Two-electron density-matrix bounds for quintet CoF₆³⁻, (14e, 10o)

The model geometry, chosen for the quintet, is Oh, with these bond lengths in Å: each Co–F 1.89. H is the Coulomb Hamiltonian of 14 electrons in the 10 natural orbitals of a ⁵B₂g CASSCF/def2-SVP solution, with 35 inner orbitals (10 ag, 1 b₁g, 2 b₂g, 1 b₃g, 7 b₁u, 7 b₂u, 7 b₃u) kept full. This finite model is defined by its integrals in double precision, and its lower bounds say nothing about the continuum.

Orbitals (D2h labels; main atomic weights; outer means beyond the valence shells):
1 (b₂g): Co 3d
2 (b₁g): π(Co–F); F2/F5 2p 71%, F3/F6 2p 26%
3 (b₃g): π(Co–F); F2/F5 2p 71%, F1/F4 2p 26%
4 (ag): σ(Co–F); F1/F3/F4/F6 2p 89%, Co 3d 10%
5 (ag): σ(Co–F2, Co–F5); F2/F5 2p 78%, Co 3d 12%
6 (b₁g), 7 (b₃g), 8 (ag): Co 3d
9 (ag): σ*(Co–F2, Co–F5); Co 3d 85%, F2/F5 2p 8%
10 (ag): outer

The determinant Φ with occupations |2222211110⟩ and unpaired spins up lies at −1977.0882 hartree. E is H's lowest quintet eigenvalue, in millihartree (mEh) from there, and −E will be called the correlation energy. How closely does each positivity condition bound E, and what does it forbid?

Energy bounds are rounded outwards (lower ones down, upper ones up). The gaps and percentages that follow come from the printed numbers, and are rounded down where marked ≥.

⟨H⟩ is linear in the one- and two-electron density matrices (the moments), so its minimum under conditions that every state obeys is a lower bound, here certified in interval arithmetic. The minimizing moments are called the optimum. With annihilators a, occupations n = a†a and their total N, ⟨B†B⟩ ≥ 0 for any linear combination B of monomials aa (D), a†a† (Q) or a†a (G). For aaa (T1) or a†aa (T2), the three-electron terms cancel in ⟨B†B + BB†⟩ ≥ 0. With S_z = S = 2, the sum rules are ⟨X(N↑ − 9)⟩ = ⟨X(N↓ − 5)⟩ = ⟨XS₊⟩ = 0 for X = 1 or a†a. They fix 36 ↑↑, 45 ↑↓ and 10 ↓↓ electron pairs, and 0, 5 and 10 hole pairs. The 1,968 distinct moments fill blocks of these sizes.
operators | Ag | B₁g | B₂g | B₃g
D, Q, ΔS_z = 0 | 34 | 24 | 18 | 24
D, Q, ΔS_z = ±1 | 12 | 12 | 9 | 12
G, ΔS_z = 0 | 68 | 48 | 36 | 48
G, ΔS_z = ±1 | 34 | 24 | 18 | 24
T1, ΔS_z = ±1/2 | 117 | 114 | 105 | 114
T1, ΔS_z = ±3/2 | 24 | 32 | 32 | 32
T2, ΔS_z = ±1/2 | 401 | 362 | 325 | 362
T2, ΔS_z = ±3/2 | 117 | 114 | 105 | 114

H couples Φ by V = 59 mEh to a function with occupations |2222111111⟩ that lies Δ = 1699 above it, so those two alone reach about Δ/2 − √(V² + Δ²/4) = −2.0. Full CI (590 ⁵B₂g functions) gives a state Ψ with the leading weights |2222211110⟩ 0.996, |2222111111⟩ 0.0011, |2222011112⟩ 0.00055, |2221111220⟩ 0.00037, |1221222110⟩ 0.00033, |2122121120⟩ 0.00022 and occupations 1.999, 1.999, 1.999, 1.999, 1.996, 1.001, 1.001, 1.001, 1.001, 0.003. Ψ proves E ≤ −7.3870 and is numerically exact, so a lower bound's gap to that is its own slack. Among cheaper upper bounds, CISD (115 functions) gives −7.247, CISDT (367 functions) gives −7.3848 and CISDTQ (555 functions) gives −7.3870, with excitations counted by orbital occupations.

In the ladder, Pauli caps each spin orbital at one electron. An eigenvalue is the least value of a condition's mean square over B with coefficients of norm 1, and the last column has those below −10⁻⁵ of the next two conditions, at each optimum.
conditions | E ≥ | gap | gap over −E | seconds | eigenvalues
D | −16665 | 16657.613 | 225499% | 3.5 | Q −6.0, G −45
D+Pauli | −14081 | 14073.613 | 190519% | 3.5 | Q −1.0, G −11
DQ | −61.4 | 54.013 | 731% | 4.6 | G −0.86, T1 −0.22
DG | −9.116 | 1.729 | 23% | 7.0 | Q −0.00085, T1 −0.0011
DQG | −7.966 | 0.579 | 7.8% | 6.8 | T1 −0.00058, T2 −0.0010
DQG+T1 | −7.5846 | 0.1976 | 2.7% | 13 | T2 −0.00038
DQG+T2 | −7.4005 | 0.0135 | 0.18% | 92 | T1 −0.00004
DQG+T1+T2 | −7.3961 | 0.0091 | 0.12% | 94 | –

D alone lets orbital 8 [Co 3d] hold 6.45 electrons, and Pauli closes 16% of the D gap.

The D+Pauli optimum violates Q, for example on orbitals 4 [σ(Co–F)] and 8 [Co 3d]. For B = a†₄↑a†₈↑, B†B = (1−n₄↑)(1−n₈↑) = 1 − n₄↑ − n₈↑ + n₄↑n₈↑ has the rounded mean 0.000 in Ψ, but −1.000 in that optimum. In all, Q closes 99.6% of the D+Pauli gap. Imposing this inequality alone gains next to nothing. All of Q on these 2 orbitals gives E ≥ −13973, or 0.8% of the gain from Q.

The DQ optimum violates G, for example on orbitals 1 [Co 3d], 2 [π(Co–F)], 5 [σ(Co–F2, Co–F5)] and 7 [Co 3d]. Take B₁ = a†₅↓a₇↓ and B₂ = a†₂↓a₁↓.
rounded mean of | Ψ | DQ
B₁†B₁ = (1−n₅↓)n₇↓ = n₇↓ − n₅↓n₇↓ | 0.000 | 0.115
B₂†B₂ = n₁↓(1−n₂↓) = n₁↓ − n₁↓n₂↓ | 0.001 | 0.069
B₁†B₂ = a†₇↓a₅↓a†₂↓a₁↓ = a†₂↓a†₇↓a₅↓a₁↓ | 0.000 | −0.184
In the last column the cross term's size exceeds the Cauchy–Schwarz limit √(0.115×0.069) = 0.089. For B = B₁ + B₂, ⟨B†B⟩ = 0.115 + 0.069 − 2×0.184 = −0.184, against 0.001 in Ψ. In all, G closes 99% of the DQ gap. Imposing this 2×2 block alone gives E ≥ −61.2, or 0.4% of the gain from G. All of G on these 4 orbitals gives E ≥ −60.6, or 1.5% of that gain.

The DG optimum violates Q, for example on orbitals 5 [σ(Co–F2, Co–F5)], 9 [σ*(Co–F2, Co–F5)] and 10 [outer]. Take B₁ = a†₅↓a†₁₀↑ and B₂ = a†₉↑a†₉↓.
rounded mean of | Ψ | DG
B₁†B₁ = (1−n₅↓)(1−n₁₀↑) = 1 − n₅↓ − n₁₀↑ + n₅↓n₁₀↑ | 0.0011 | 0.0010
B₂†B₂ = (1−n₉↑)(1−n₉↓) = 1 − n₉↑ − n₉↓ + n₉↑n₉↓ | 0.0004 | 0.0002
B₁†B₂ = a₁₀↑a₅↓a†₉↑a†₉↓ = a†₉↑a†₉↓a₁₀↑a₅↓ | 0.0006 | 0.0011
In the last column the cross term's size exceeds the Cauchy–Schwarz limit √(0.0010×0.0002) = 0.0004. For B = B₁ − B₂, ⟨B†B⟩ = 0.0010 + 0.0002 − 2×0.0011 = −0.0010, against 0.0003 in Ψ. In all, Q closes 67% of the DG gap. Imposing this 2×2 block alone gives E ≥ −8.962, or 13% of the gain from Q. All of Q on these 3 orbitals gives E ≥ −8.823, or 25% of that gain.

The DQG optimum violates T1, for example on orbitals 5 [σ(Co–F2, Co–F5)], 9 [σ*(Co–F2, Co–F5)] and 10 [outer]. For B = a₁₀↓a₉↓a₅↓ (braces are anticommutators), {B†, B} = n₅↓n₉↓n₁₀↓ + (1−n₅↓)(1−n₉↓)(1−n₁₀↓) = 1 − n₅↓ − n₉↓ − n₁₀↓ + n₅↓n₉↓ + n₅↓n₁₀↓ + n₉↓n₁₀↓ has the rounded mean 0.0000 in Ψ, but −0.0004 in that optimum. In all, T1 closes 66% of the DQG gap. Imposing this inequality alone gives E ≥ −7.906, or 16% of the gain from T1. All of T1 on these 3 orbitals gives E ≥ −7.900, or 17% of that gain.

The DQG optimum violates T2, for example on orbitals 1 [Co 3d], 4 [σ(Co–F)], 8 [Co 3d], 9 [σ*(Co–F2, Co–F5)] and 10 [outer]. Take B₁ = a†₉↑a₄↓a₁↓ and B₂ = a†₁₀↑a₈↓a₁↓.
rounded mean of | Ψ | DQG
{B₁†, B₁} = n₁↓n₄↓(1−n₉↑) + (1−n₁↓)(1−n₄↓)n₉↑ = n₉↑ + n₁↓n₄↓ − n₁↓n₉↑ − n₄↓n₉↑ | 0.0013 | 0.0024
{B₂†, B₂} = n₁↓n₈↓(1−n₁₀↑) + (1−n₁↓)(1−n₈↓)n₁₀↑ | 0.0007 | −0.0001
{B₁†, B₂} = −[n₁↓ + (1−n₁↓)]a†₄↓a†₁₀↑a₉↑a₈↓ = −a†₄↓a†₁₀↑a₉↑a₈↓ | 0.0008 | 0.0011
The last column's −0.0001 for B₂ is already impossible, and the cross term makes it worse. For B = B₁ − 2B₂, ⟨B†B + BB†⟩ = 0.0024 − 4×0.0001 − 4×0.0011 = −0.0024, against 0.0009 in Ψ. In all, T2 closes 98% of the DQG gap. Imposing this 2×2 block alone gives E ≥ −7.954, or 2.1% of the gain from T2. All of T2 on these 5 orbitals gives E ≥ −7.875, or 16% of that gain.

The DQG+T1 optimum violates T2, for example on orbitals 2 [π(Co–F)], 4 [σ(Co–F)], 5 [σ(Co–F2, Co–F5)], 6, 8 [Co 3d], 9 [σ*(Co–F2, Co–F5)] and 10 [outer]. Take B₁ = a†₅↑a₈↓a₆↓, B₂ = a†₉↑a₄↓a₂↓ and B₃ = a†₁₀↑a₈↓a₂↓, with {B₁†, B₂} = 0.
rounded mean of | Ψ | DQG+T1
{B₁†, B₁} = (1−n₅↑)n₆↓n₈↓ + n₅↑(1−n₆↓)(1−n₈↓) = n₅↑ − n₅↑n₆↓ − n₅↑n₈↓ + n₆↓n₈↓ | 0.997304 | 0.996835
{B₂†, B₂} = n₂↓n₄↓(1−n₉↑) + (1−n₂↓)(1−n₄↓)n₉↑ | 0.000983 | 0.000866
{B₃†, B₃} = n₂↓n₈↓(1−n₁₀↑) + (1−n₂↓)(1−n₈↓)n₁₀↑ | 0.000670 | 0.000745
{B₁†, B₃} = −[n₈↓ + (1−n₈↓)]a†₆↓a†₁₀↑a₅↑a₂↓ = −a†₆↓a†₁₀↑a₅↑a₂↓ | −0.004484 | −0.005113
{B₂†, B₃} = −[n₂↓ + (1−n₂↓)]a†₄↓a†₁₀↑a₉↑a₈↓ = −a†₄↓a†₁₀↑a₉↑a₈↓ | 0.000771 | 0.000803
For B = B₁ − 110B₂ + 121B₃, the last column gives ⟨B†B + BB†⟩ = 0.996835 + 12100×0.000866 + 14641×0.000745 − 242×0.005113 − 26620×0.000803 = −0.230226, against 1.091926 in Ψ. In all, T2 closes 95% of the DQG+T1 gap. Imposing this 3×3 block alone gives E ≥ −7.5844, or 0.1% of the gain from T2. All of T2 on these 7 orbitals gives E ≥ −7.5230, or 33% of that gain.

The optima's moments, here and above, are uncertified. In this selection, n with no arrow counts both spins, and S is an orbital's spin.
rounded mean of | Ψ | DQG+T1+T2 | DQG+T1 | DQG | DQ
n₁ | 1.999 | 1.999 | 1.998 | 1.997 | 1.516
n₂, n₃ | 1.999 | 1.999 | 1.999 | 1.999 | 1.808
n₄ | 1.999 | 1.999 | 1.999 | 1.999 | 1.848
n₅ | 1.996 | 1.996 | 1.996 | 1.996 | 1.817
n₆, n₇ | 1.001 | 1.001 | 1.002 | 1.002 | 1.213
n₈ | 1.001 | 1.001 | 1.001 | 1.002 | 1.144
n₉ | 1.001 | 1.001 | 1.001 | 1.002 | 1.342
n₁₀ | 0.003 | 0.003 | 0.003 | 0.003 | 0.290
a†₁₀↑a†₁₀↓a₅↓a₅↑ | −0.023 | −0.023 | −0.024 | −0.025 | −0.044
S₆·S₇ | 0.250 | 0.250 | 0.249 | 0.249 | 0.147
S₆·S₈ | 0.250 | 0.250 | 0.249 | 0.249 | 0.167

So −7.3961 ≤ E ≤ −7.3870. CISD provably holds at least 7.247/7.966 ≥ 90.9% of the correlation energy by DQG, and 7.247/7.3961 ≥ 97.9% by DQG+T1+T2.